Where are the electrons of Cm⁴⁺?

The curium ion Cm⁴⁺ has 92 electrons and a fixed nucleus, with H = Σᵢ(−½∇ᵢ² − 96/rᵢ) + W (continuum, nonrelativistic, atomic units), where W sums 1/rᵢⱼ over 4186 pairs. Let n count the electrons within R of the nucleus. Bound ⟨n⟩ in an exact ground state, of energy E, for R = 0.021, 0.071, 0.18, 0.51 and 2.3 bohr.

Bounds are rounded outwards (lower ones down, upper ones up). The gap and percentages come from the printed numbers.

The Hartree–Fock determinant [Rn] 5f⁶ ⁷F gives E ≤ −28389. So for any number t, a lower bound L on H + tn gives, in the ground state, t⟨n⟩ ≥ L − E ≥ L + 28389. Smearing the 92 electrons to Gaussians of width s lowers their repulsion, and their difference from a screening charge (charges q shaped like exp(−r²/a²)) has a positive Coulomb energy. Dropping that square gives Onsager's inequality W ≥ Σᵢu(rᵢ) − D, with u(r) = maxₛ[Σq erf(r/√(a² + s²))/r − 1/(√(2π)s)] and D = ΣΣqq′/√(π(a² + a′²)). That leaves independent electrons, whose lowest levels we add up. At t = 0, (q, a) = (3.8, 0.022), (15.3, 0.081), (38.1, 0.25), (33.6, 0.8) gives D ≤ 10854.62 (the unrounded sum of self-energies near 262, 1153, 2316, 563 and cross terms near 782, 651, 180, 2503, 721, 1723). At a few radii, with one term for each Gaussian and the smeared electron's self-energy last, adding the terms as rounded:

r | best s | u(r) | screened charge 96 − ru
0.01 | 0.011 | 165 + 210 + 172 + 47 − 36 = 558 | 90.4
0.03 | 0.016 | 112 + 200 + 171 + 47 − 25 = 505 | 80.9
0.1 | 0.035 | 38.0 + 136.3 + 161.8 + 47.1 − 11.4 = 371.8 | 58.8
0.3 | 0.082 | 12.7 + 51.0 + 113.4 + 45.0 − 4.9 = 217.2 | 30.8
1 | 0.29 | 3.80 + 15.30 + 38.09 + 30.36 − 1.38 = 86.17 | 9.8
3 | 1.2 | 1.27 + 5.10 + 12.69 + 11.16 − 0.33 = 29.89 | 6.3

Lower bounds on the filled levels of −½∇² − 96/r + u are 1s² −4065.07, 2s² −717.52, 2p⁶ −697.04, 3s² −186.60, 3p⁶ −176.07, 3d¹⁰ −155.92, 4s² −50.30, 4p⁶ −45.28, 4d¹⁰ −35.77, 4f¹⁴ −22.53, 5s² −12.88, 5p⁶ −10.82, 5d¹⁰ −7.15, 6s² −3.49, 6p⁶ −2.89, 5f⁶ −2.79, so E ≥ −17984.88 − 10854.62 ≥ −28840. That gap, 451 or 1.6% of the upper bound's size, gets divided by t, so t can't be small, while a large t distorts the atom.

The term tn is a barrier of radius R for t > 0, which bounds the count from below, and a well for t < 0, which bounds it from above. The screening is refitted each time. The table has the best t tried from a round series, and, if that gives information, a smaller and a larger one.

R | t | L | count
0.021 | 1000 | −26915 | ≥ 1.4
0.021 | 2000 | −25203 | ≥ 1.5
0.021 | 5000 | −21689 | ≥ 1.3
0.021 | −1000 | −30995 | ≤ 2.7
0.021 | −2000 | −33432 | ≤ 2.6
0.021 | −5000 | −43390 | ≤ 3.1
0.071 | 200 | −26916 | ≥ 7.3
0.071 | 500 | −24424 | ≥ 7.9
0.071 | 1000 | −21611 | ≥ 6.7
0.071 | −150 | −30427 | ≤ 13.6
0.071 | −300 | −32155 | ≤ 12.6
0.071 | −700 | −37588 | ≤ 13.2
0.18 | 70 | −26979 | ≥ 20.1
0.18 | 150 | −25084 | ≥ 22.0
0.18 | 300 | −22493 | ≥ 19.6
0.18 | −70 | −30897 | ≤ 35.9
0.18 | −150 | −33569 | ≤ 34.6
0.18 | −300 | −39470 | ≤ 37.0
0.51 | 20 | −27657 | ≥ 36.6
0.51 | 50 | −26078 | ≥ 46.2
0.51 | 100 | −24118 | ≥ 42.7
0.51 | −20 | −30085 | ≤ 84.8
0.51 | −50 | −32159 | ≤ 75.4
0.51 | −100 | −36324 | ≤ 79.4
2.3 | 20 | −27259 | ≥ 56.5
2.3 | 50 | −25379 | ≥ 60.2
2.3 | 100 | −22842 | ≥ 55.4
2.3 | −700 | −93237 | ≤ 92.7 (no information)

For the barrier of height 2000 and radius 0.021, (q, a) = (3.4, 0.025), (15.5, 0.083), (37.3, 0.25), (34.5, 0.77) gives D ≤ 10652.79 and, per electron, the lower bounds 1s² −2706.68, 2p⁶ −639.31, 2s² −606.05, 3s² −162.64, 3p⁶ −161.80, 3d¹⁰ −158.65, 4s² −43.65, 4p⁶ −41.19, 4d¹⁰ −36.24, 4f¹⁴ −22.97, 5s² −10.83, 5p⁶ −9.52, 5d¹⁰ −7.01, 6s² −3.13, 6p⁶ −2.70, 5f⁶ −2.67, so H + tn ≥ −14549.68 − 10652.79 ≥ −25203. Hence ⟨n⟩ ≥ (−25203 + 28389)/2000 ≥ 1.5.

For the well of depth 2000 and radius 0.021, (q, a) = (4.7, 0.021), (14.9, 0.081), (37.8, 0.25), (33.4, 0.8) gives D ≤ 11130.64 and, per electron, the lower bounds 1s² −5646.85, 2p⁶ −827.10, 2s² −789.56, 3p⁶ −205.50, 3s² −201.57, 3d¹⁰ −152.99, 4s² −54.22, 4p⁶ −53.01, 4d¹⁰ −34.98, 4f¹⁴ −21.81, 5s² −13.94, 5p⁶ −12.83, 5d¹⁰ −6.97, 6s² −3.70, 6p⁶ −3.23, 5f⁶ −2.69, so H + tn ≥ −22300.58 − 11130.64 ≥ −33432. Hence ⟨n⟩ ≤ (−33432 + 28389)/(−2000) ≤ 2.6.

Taking the best rows, and that the count lies between 0 and 92:

R | subshells with ⟨r⟩ < R | determinant's count | certified count | enclosed charge 96 − ⟨n⟩
0.021 | 1s | 2.0 | 1.5 to 2.6 | 93.4 to 94.5
0.071 | 1s 2s 2p | 10.1 | 7.9 to 12.6 | 83.4 to 88.1
0.18 | 1s 2s 2p 3s 3p 3d | 27.5 | 22.0 to 34.6 | 61.4 to 74.0
0.51 | 1s 2s 2p 3s 3p 3d 4s 4p 4d 4f | 60.0 | 46.2 to 75.4 | 20.6 to 49.8
2.3 | 1s 2s 2p 3s 3p 3d 4s 4p 4d 4f 5s 5p 5d 5f 6s 6p | 91.0 | 60.2 to 92.0 | 4.0 to 35.8

The intervals span 55%, 47%, 46%, 49% and 35% of the determinant's counts. On average at most 31.8 electrons lie beyond 2.3 bohr.